Five spin-½ electrons on Haldane's sphere at 2l = 13 with Coulomb repulsion, total spin 1/2

N = 5 spin-½ electrons share the 14 orbitals of one Landau level on a sphere, a finite shell with l = 13/2. That is one flux quantum above the value 2l = 3 N − 3 of Laughlin's ν = 1/3 state. With n_m the number of pairs of angular momentum 2l − m (spin triplets for odd m, singlets otherwise), and Haldane's pseudopotentials V_m as coefficients,
H = 0.949 n₀ + 0.4835 n₁ + 0.3697 n₂ + 0.3144 n₃ + 0.2809 n₄ + 0.2585 n₅ + 0.2424 n₆ + 0.2306 n₇ + 0.2217 n₈ + 0.2151 n₉ + 0.2102 n₁₀ + 0.2067 n₁₁ + 0.2045 n₁₂ + 0.2034 n₁₃.
These are the rounded values for 1/r (in units of e²/εℓ) in the n = 0 Landau level, with r the chord in magnetic lengths ℓ and radius √(13/2). There is no neutralizing background. Bound the lowest energy E with total spin S = 1/2.

Bounds are rounded outwards (lower ones down, upper ones up), and the certificate's constant down. Gaps come from the printed numbers, and the shares of the excess are rounded to sum to 100%.

The 14 numbers n_m ≥ 0 sum to 10, of which S(S + 1)/2 + 3N(N − 2)/8 = 6 are triplets. Spread evenly over the pair states they give 3.743, the mean energy of all 19,110 states with S = S_z = 1/2. The best S = 1/2 vector in 1,512 occupation states (80 ms) gives E ≤ 2.692. Gaps to the upper bound are given as shares of the 1.051 gained below that mean.

Minimizing ⟨H⟩ over mean n_m, under conditions that every state obeys, bounds E from below. The rank-k density multipole has the square G_k = 5 + 2 Σ R_k(m) n_m ≥ 0, where the 6j symbol in R_k(m) = 14(−1)^m{13/2 13/2 13−m; 13/2 13/2 k} makes it a polynomial in x = (13 − m)(14 − m)/97.5 − 1: R₁ = x, R₂ = (195 x² + 2 x − 65)/128. The spin density gives G′_k = 15 + 2 (Σ_triplet − 3 Σ_singlet) R_k n_m ≥ 0.
With G₁ alone, the minimum 2.605 has n₄ ≈ 2.21, n₅ = 6 and n₆ ≈ 1.79, where R₁ ≈ −0.077, −0.262, −0.426 and G₁ = 0.
With G₁ and G₂ alone, the minimum 2.658 has n₃ ≈ 1.13, n₄ = 4, n₅ ≈ 3.43 and n₁₃ ≈ 1.44, where R₂ ≈ −0.481, −0.500, −0.408, 1.000 and G₁ = G₂ = 0.
Each row gives the bound, and the multipole that its minimum violates most (relative to its constant term), both from unrounded n_m.
conditions | E ≥ | gap | worst multipole | time
G_k, k ≤ 1 | 2.605 | 8.3% | G₂ = −3.0 | <1 ms
G_k, k ≤ 2 | 2.658 | 3.2% | G₅ = −0.0040 | <1 ms
G_k, k ≤ 3 | 2.658 | 3.2% | G₅ = −0.0040 | 1 ms
G_k, k ≤ 4 | 2.658 | 3.2% | G₅ = −0.0040 | 1 ms
G_k, k ≤ 5 | 2.658 | 3.2% | all ≥ 0 | 1 ms
all G_k, G′_k | 2.658 | 3.2% | all ≥ 0 | 7 ms
Onsager's choice, subtracting the potential's own multipole expansion, gives 1.621 (gap 102%).

A rounded certificate for the full linear program subtracts
0.074 G₁ + 0.0196 G₂ + 0.0008 G₅ + 0.0018 (triplets − 6)
from H, leaving the constant −0.46120 and pair energies ≥ 0.31194. So E ≥ 10·0.31194 − 0.46120 ≥ 2.658. The best trial state's excess of 0.034 over that sits, by unrounded values, in G₂ (54%), G₅ (14%), n₆ (9%), n₈ (6%), n₁₀ (4%) and n₇ (3%), with the other 10% in smaller terms.

For cubic O, O†O + OO† has no three-body part, so it constrains the n_m too. Its positivity for O = a†a†a† (T1: 34 blocks up to 5×5, 40 ms) leaves the bound as it is. Adding O = a†a†a (T2: 39 blocks up to 14×14, 0.1 s) gives 2.674 (gap 1.7%). In all, 2.674 ≤ E ≤ 2.692, with the lower bound from the run with T2, whose own certificate isn't printed.

The mean n_m for m ≤ 9 at each optimum, and the structure factor from all the unrounded n_m (uncertified):
m | x | spread evenly | linear program | + T1, T2 | best trial
0 | 0.87 | 1.03 | 0 | 0.00 | 0.00
1 | 0.60 | 1.65 | 0 | 0.00 | 0.004
2 | 0.35 | 0.88 | 0 | 0.00 | 0.04
3 | 0.13 | 1.38 | 1.13 | 2.40 | 3.42
4 | −0.08 | 0.72 | 4.00 | 2.70 | 1.62
5 | −0.26 | 1.12 | 3.43 | 2.32 | 1.34
6 | −0.43 | 0.57 | 0 | 0.61 | 0.87
7 | −0.57 | 0.86 | 0 | 0.01 | 0.58
8 | −0.69 | 0.42 | 0 | 0.24 | 0.57
9 | −0.79 | 0.59 | 0 | 0.42 | 0.38
G_k/5 for k = 1, …, 12, linear program: 0, 0, 0.94, 2.59, 0, 0.87, 0.62, 2.05, 0.48, 1.38, 0.29, 1.54.
+ T1, T2: 0.00, 0.09, 0.98, 2.02, 0.78, 0.58, 0.90, 1.06, 0.84, 0.93, 0.95, 1.08.
Best trial: 0.003, 0.18, 0.96, 1.65, 1.20, 0.76, 0.64, 0.68, 0.82, 0.93, 0.97, 1.01.

The same conditions, spin by spin:
S | E ≥ | E ≤
1/2 | 2.674 | 2.692
3/2 | 2.675 | 2.696
5/2 | 2.679 | 2.709
No spin is excluded for the ground state. A Zeeman term −B S_z forces S = 5/2 when B > 0.034.